Density-matrix bounds for cis-diazene (HNNH) as H1–N1–N2 bends, (8e, 7o)

The model geometry is planar C2v, with these bond lengths in Å: N1–N2 1.23; N1–H1, N2–H2 1.04. Angle: H1–N1–N2 113°. Dihedral: H1–N1–N2–H2 0°. From there the angle H1–N1–N2 is set to θ = 90°, 105°, 120°, 135°, 150°, 165° and 180°, the two arms turning rigidly in the molecular plane. At each point H is the Coulomb Hamiltonian of 8 electrons in the 7 natural orbitals of a ¹A′ CASSCF/cc-pVDZ solution, with 4 inner orbitals (4 a′) kept full. This finite model is defined by its integrals in double precision, and its lower bounds say nothing about the continuum.

Orbitals at 120° (Cs labels; main atomic weights):
1 (a′): mixed; N1 2s 29%, N2 2p 24%, N2 2s 24%
2 (a′): σ(N1–N2); N1 2p 45%, N2 2p 34%
3 (a′): σ(N1–H1); N1 2p 52%, H1 1s 33%
4 (a″): π(N1–N2); N2 2p 50%, N1 2p 50%
5 (a″): π*(N1–N2); N1 2p 50%, N2 2p 49%
6 (a′): σ*(N1–H1, N1–N2); H1 1s 41%, N1 2s 22%, N1 2p 18%
7 (a′): σ*(N1–H1, N1–N2); N1 2p 43%, N2 2p 22%, H1 1s 16%

E(θ) is H's lowest singlet eigenvalue, in millihartree (mEh) from −109.993 hartree. The correlation energy will mean its depth below the restricted Hartree–Fock solution of H that is reached from Φ, the closed-shell determinant of these orbitals with most weight in that state. How do the lower bounds hold up along this path, and do MP2 or coupled cluster fall below them?

Energy bounds are rounded outwards (lower ones down, upper ones up), and MP2, CCSD and CCSD(T) energies towards E. The bounds' gaps, and the percentages that follow, come from the printed numbers.

⟨H⟩ is linear in the one- and two-electron density matrices (the moments), so its minimum under conditions that every state obeys is a lower bound, here certified in interval arithmetic. The minimizing moments are called the optimum. With annihilators a, occupations n = a†a and their total N, ⟨B†B⟩ ≥ 0 for any linear combination B of monomials aa (D), a†a† (Q) or a†a (G). For aaa (T1) or a†aa (T2), the three-electron terms cancel in ⟨B†B + BB†⟩ ≥ 0. The moments are spin-invariant, and obey the sum rules ⟨X(N − 8)⟩ = ⟨XS_z⟩ = 0 for X = 1 or a†a.

Full CI gives the trial state Ψ (¹A′), which is numerically exact, so the gaps below are the lower bounds' own slack.
θ | natural occupations | weight of Φ | correlation energy | E ≤
90° | 1.99 1.98 1.97 1.92 0.08 0.03 0.02 | 0.94 | 114 | −89.846
105° | 1.99 1.98 1.97 1.92 0.08 0.03 0.02 | 0.93 | 112 | −112.055
120° | 1.99 1.98 1.97 1.92 0.09 0.03 0.02 | 0.93 | 111 | −111.423
135° | 1.99 1.98 1.97 1.92 0.09 0.03 0.02 | 0.93 | 112 | −94.437
150° | 1.99 1.98 1.97 1.92 0.09 0.03 0.02 | 0.93 | 111 | −67.650
165° | 1.99 1.98 1.98 1.91 0.09 0.03 0.02 | 0.93 | 110 | −39.875
180° | 2.00 1.98 1.98 1.91 0.09 0.03 0.02 | 0.93 | 106 | −23.918

Lower bounds, with each gap as a share of the correlation energy:
θ | DQ | DQG | DQG+T1 | DQG+T1+T2
90° | −475 (338%) | −98.84 (7.9%) | −93.73 (3.4%) | −90.235 (0.34%)
105° | −471 (320%) | −121.03 (8.0%) | −115.85 (3.4%) | −112.405 (0.31%)
120° | −459 (313%) | −120.18 (7.9%) | −114.95 (3.2%) | −111.755 (0.30%)
135° | −442 (310%) | −103.47 (8.1%) | −97.94 (3.1%) | −94.774 (0.30%)
150° | −413 (311%) | −77.13 (8.5%) | −71.22 (3.2%) | −67.994 (0.31%)
165° | −373 (303%) | −49.85 (9.1%) | −43.36 (3.2%) | −40.211 (0.31%)
180° | −330 (289%) | −35.56 (11%) | −27.32 (3.2%) | −24.253 (0.32%)
mean seconds | 0.2 | 0.3 | 0.5 | 3.0

Next is the DQG optimum, uncertified. An eigenvalue is the least value of a condition's mean square over B with coefficients of norm 1 (– if above −10⁻⁵).
θ | DQG gap | largest difference from Ψ's occupations | T1 eigenvalue | T2 eigenvalue | gap closed by T1
90° | 8.994 | 0.014 | −0.0044 | −0.0069 | 57%
105° | 8.975 | 0.014 | −0.0046 | −0.0068 | 58%
120° | 8.757 | 0.013 | −0.0042 | −0.0064 | 60%
135° | 9.033 | 0.013 | −0.0043 | −0.0070 | 61%
150° | 9.48 | 0.012 | −0.0052 | −0.0078 | 62%
165° | 9.975 | 0.011 | −0.0055 | −0.0075 | 65%
180° | 11.642 | 0.010 | −0.0060 | −0.0079 | 71%

At 120°, Ψ has the leading weights |2222000⟩ 0.934, |2220200⟩ 0.032, |2121110⟩ 0.0047 (digits are occupations of that point's natural orbitals, in order). The DQG optimum violates T1, for example on orbitals 2 [σ(N1–N2)], 3 [σ(N1–H1)] and 6 [σ*(N1–H1, N1–N2)]. Take B₁ = a₆↑a₂↓a₂↑ and B₂ = a₆↑a₃↓a₂↑ (braces are anticommutators).
rounded mean of | Ψ | DQG
{B₁†, B₁} = n₂↑n₂↓n₆↑ + (1−n₂↑)(1−n₂↓)(1−n₆↑) = 1 − n₂↑ − n₂↓ − n₆↑ + n₂↑n₂↓ + n₂↑n₆↑ + n₂↓n₆↑ | 0.0068 | 0.0047
{B₂†, B₂} = n₂↑n₃↓n₆↑ + (1−n₂↑)(1−n₃↓)(1−n₆↑) | 0.0025 | 0.0008
{B₁†, B₂} = [n₂↑n₆↑ − (1−n₂↑)(1−n₆↑)]a†₂↓a₃↓ = −(1 − n₂↑ − n₆↑)a†₂↓a₃↓ | 0.0032 | 0.0036
In the last column the cross term's size exceeds the Cauchy–Schwarz limit √(0.0047×0.0008) = 0.0019. For B = B₁ − B₂, ⟨B†B + BB†⟩ = 0.0047 + 0.0008 − 2×0.0036 = −0.0017, against 0.0029 in Ψ. Alone, this 2×2 block gives E ≥ −120.10, closing 0.9% of the gap.

That optimum also violates T2, for example on orbitals 2 [σ(N1–N2)], 3 [σ(N1–H1)] and 7 [σ*(N1–H1, N1–N2)]. Take B₁ = a†₂↓a₇↑a₃↑ and B₂ = a†₃↓a₇↑a₃↑.
rounded mean of | Ψ | DQG
{B₁†, B₁} = (1−n₂↓)n₃↑n₇↑ + n₂↓(1−n₃↑)(1−n₇↑) = n₂↓ − n₂↓n₃↑ − n₂↓n₇↑ + n₃↑n₇↑ | 0.0068 | 0.0051
{B₂†, B₂} = n₃↑(1−n₃↓)n₇↑ + (1−n₃↑)n₃↓(1−n₇↑) | 0.0021 | 0.0013
{B₁†, B₂} = −[n₃↑n₇↑ − (1−n₃↑)(1−n₇↑)]a†₃↓a₂↓ = (1 − n₃↑ − n₇↑)a†₃↓a₂↓ | 0.0033 | 0.0038
In the last column the cross term's size exceeds the Cauchy–Schwarz limit √(0.0051×0.0013) = 0.0026. For B = B₁ − 2B₂, ⟨B†B + BB†⟩ = 0.0051 + 4×0.0013 − 4×0.0038 = −0.0049, against 0.0020 in Ψ. Alone, this 2×2 block gives E ≥ −120.13, closing 0.6% of the gap.

At 180°, where the DQG gap is largest in mEh, Ψ has the leading weights |2222000⟩ 0.935, |2220200⟩ 0.034, |2211110⟩ 0.0068. The DQG optimum violates T1, for example on orbitals 2 [σ(N1–H1, N1–N2)], 4 [π(N1–N2)], 5 [π*(N1–N2)] and 6, 7 [σ*(N1–H1, N1–N2)]. Take B₁ = a₇↑a₆↑a₄↓ and B₂ = a₇↑a₅↑a₂↓.
rounded mean of | Ψ | DQG
{B₁†, B₁} = n₄↓n₆↑n₇↑ + (1−n₄↓)(1−n₆↑)(1−n₇↑) = 1 − n₄↓ − n₆↑ − n₇↑ + n₄↓n₆↑ + n₄↓n₇↑ + n₆↑n₇↑ | 0.0379 | 0.0421
{B₂†, B₂} = n₂↓n₅↑n₇↑ + (1−n₂↓)(1−n₅↑)(1−n₇↑) | 0.0033 | 0.0001
{B₁†, B₂} = [n₇↑ + (1−n₇↑)]a†₄↓a†₆↑a₅↑a₂↓ = a†₄↓a†₆↑a₅↑a₂↓ | 0.0062 | 0.0094
In the last column the cross term's size exceeds the Cauchy–Schwarz limit √(0.0421×0.0001) = 0.0021. For B = B₁ − 3B₂, ⟨B†B + BB†⟩ = 0.0421 + 9×0.0001 − 6×0.0094 = −0.0134, against 0.0304 in Ψ. Alone, this 2×2 block gives E ≥ −35.42, closing 1.2% of the gap.

That optimum also violates T2, for example on orbitals 2 [σ(N1–H1, N1–N2)], 4 [π(N1–N2)] and 7 [σ*(N1–H1, N1–N2)]. Take B₁ = a†₂↓a₇↓a₄↑ and B₂ = a†₄↓a₇↓a₂↑.
rounded mean of | Ψ | DQG
{B₁†, B₁} = (1−n₂↓)n₄↑n₇↓ + n₂↓(1−n₄↑)(1−n₇↓) = n₂↓ − n₂↓n₄↑ − n₂↓n₇↓ + n₄↑n₇↓ | 0.0417 | 0.0434
{B₂†, B₂} = n₂↑(1−n₄↓)n₇↓ + (1−n₂↑)n₄↓(1−n₇↓) | 0.0038 | 0.0010
{B₁†, B₂} = −[n₇↓ + (1−n₇↓)]a†₄↑a†₄↓a₂↓a₂↑ = −a†₄↑a†₄↓a₂↓a₂↑ | −0.0061 | −0.0103
In the last column the cross term's size exceeds the Cauchy–Schwarz limit √(0.0434×0.0010) = 0.0066. For B = B₁ + 3B₂, ⟨B†B + BB†⟩ = 0.0434 + 9×0.0010 − 6×0.0103 = −0.0094, against 0.0393 in Ψ. Alone, this 2×2 block gives E ≥ −35.51, closing 0.4% of the gap.

MP2, CCSD (iterated from the CISD amplitudes) and CCSD(T) are floating-point values for the same H, on the restricted Hartree–Fock solution that Φ relaxes to.
θ | HOMO–LUMO gap (hartree) | MP2 | CCSD | CCSD(T)
90° | 0.76 | −71.8 | −88.85 | −89.23
105° | 0.73 | −92.6 | −111.23 | −111.51
120° | 0.69 | −91.0 | −110.70 | −110.91
135° | 0.68 | −73.3 | −93.63 | −93.92
150° | 0.69 | −46.1 | −66.75 | −67.13
165° | 0.74 | −18.6 | −38.92 | −39.35
180° | 0.74 | −3.0 | −22.95 | −23.41
All the values shown lie above the upper bounds, and so above E.

One point's lower bound and another's upper bound enclose E(180°) − E(105°), which the trial energies put at 88.137.
conditions | at least | at most | width over that
DQG | −35.56 − (−112.055) = 76.495 | −23.918 − (−121.03) = 97.112 | 23%
DQG+T1 | −27.32 − (−112.055) = 84.735 | −23.918 − (−115.85) = 91.932 | 8.2%
DQG+T1+T2 | −24.253 − (−112.055) = 87.802 | −23.918 − (−112.405) = 88.487 | 0.78%
DQG+T1+T2 proves that 105° is the lowest of these points in this orbital space, whereas DQG+T1 cannot rule out 120°.